Stability against breakup of a biexciton with hole masses 50 and 1 and electron mass 1 in a plane

Four point charges move in a continuous plane, with H = Σ pᵢ²/2mᵢ + Σᵢ<ⱼ qᵢqⱼ/rᵢⱼ and ħ = 1. Particles 1 to 4 have charges +1, +1, −1, −1 and masses 50, 1, 1, 1. E is the bottom of the spectrum, at zero total momentum, with identical particles symmetric in space. Labels such as 13 name groups of particles. Is there a bound state, and by how much?

All bounds are rounded outwards (lower ones down, upper ones up), with T and the required −V rounded up. Percentages come from the printed numbers and, except the first trial function's, are rounded down.

By the HVZ theorem the continuum starts at the lowest breakup into two fragments. A trial energy proves binding only against lower bounds on those. A fragment with no attraction counts as 0, and a pair with attraction −g/r and ν = 1/mᵢ + 1/mⱼ has −2g²/ν. Triples are bounded below by a verified local energy (Barta) or by their pairs. Upper bounds come from Gaussians or from their own breakups. Rounded outwards:
13, 14: g = 1, ν = 1.02, energy [−1.9608, −1.9607]
23, 24: g = 1, ν = 2, energy −1
123, 124: [−1.9726, −1.9658], at least 0.25% below its pair 13
134: [−2.2104, −2.1943], at least 11% below its pair 13
234: [−1.1297, −1.1215], at least 12% below its pair 23

The breakups, up to symmetry, are:
fragments | their charges | energy
13 + 24 | 0, 0 | [−2.9608, −2.9607]
134 + 2 | −1, +1 | [−2.2104, −2.1943]
123 + 4 | +1, −1 | [−1.9726, −1.9658]
234 + 1 | −1, +1 | [−1.1297, −1.1215]
12 + 34 | +2, −2 | 0
The lowest is 13 + 24.

A first trial function is exp(−Σ aᵢⱼrᵢⱼ²), with a₁₃ = a₁₄ = 0.67, a₂₃ = a₂₄ = 0.16 and the rest zero. Its kinetic energy is Σaν ≈ (2 × 0.67 × 1.02 + 2 × 0.16 × 2) ≈ 2.01. Each ⟨1/r⟩ is √(2π/Ω), where Ω is the pair's resistance in a network of conductances aᵢⱼ: Ω₁₂ = 3.871, Ω₁₃ = Ω₁₄ = 1.349, Ω₂₃ = Ω₂₄ = 3.727, Ω₃₄ = 2.410. The potential energy is 1.274 − 2 × 2.158 − 2 × 1.298 + 1.615 ≈ −4.02. The total, about −2.01, is 32% short of −2.9608.

Sums of such Gaussians, symmetrized and with every aᵢⱼ locally optimized as a random search adds terms, under a growing cap on their widths, give in ball arithmetic the upper bounds U. Margins are relative, and rounded down.
Gaussians | U | margin below −2.9608 | seconds
1 | −2.46 | −17.0% | 0.01
3 | −2.99 | 0.986% | 0.04
8 | −3.21 | 8.41% | 0.1
20 | −3.2830 | 10.8% | 0.5
60 | −3.2975 | 11.3% | 1.5
200 | −3.2987 | 11.4% | 7.1

U first passes −2.9608 with three Gaussians. The system is bound, by at least 0.337. A separate splitting of H into triples gives E ≥ −3.890, so the binding energy is at most 0.930.

In the last trial state (⟨1/r⟩ is rounded so as to raise the energy, and ⟨r⟩ is uncertified):
pairs | qᵢqⱼ | ⟨1/r⟩ | ⟨r⟩ | ⟨r⟩ of the pair alone
12 | +1 | 1.2688 | 1.18 | –
13, 14 | −1 | 2.9254 | 0.755 | 0.510
23, 24 | −1 | 1.6936 | 1.12 | 1.00
34 | +1 | 1.3720 | 1.16 | –
Its potential energy is thus V ≤ −6.5972, and its kinetic energy is found to be T ≤ 2.3851/m₁ + 0.60181/m₂ + 1.3247/m₃ + 1.3247/m₄. For other masses the same state, best dilated, gives E ≤ −V²/(4T). That proves binding if it's below each breakup whose fragments don't have opposite charges, since a 1/r tail binds any that do. For example:
change | T | E ≤ | those breakups ≥ | verdict
m₁ × 0.8 | 3.3109 | −3.286 | −2.952 (13 + 24) | bound
m₁ × 1.25 | 3.2894 | −3.307 | −2.969 (13 + 24) | bound
m₂ × 0.8 | 3.4494 | −3.154 | −2.850 (13 + 24) | bound
m₂ × 1.25 | 3.1786 | −3.423 | −3.072 (13 + 24) | bound
m₃ × 0.8 | 3.6301 | −2.997 | −2.850 (14 + 23) | bound
m₃ × 1.25 | 3.0340 | −3.586 | −3.440 (13 + 24) | bound
m₃ and m₄ × 0.8 | 3.9613 | −2.746 | −2.464 (13 + 24) | bound
m₃ and m₄ × 1.25 | 2.7691 | −3.929 | −3.551 (13 + 24) | bound
At the original masses it's enough that −V ≥ 6.2507 > √(4 × 3.2990 × 2.9608). The repulsions add up to at most 2.641 and can only raise thresholds, so they could all be 13% stronger.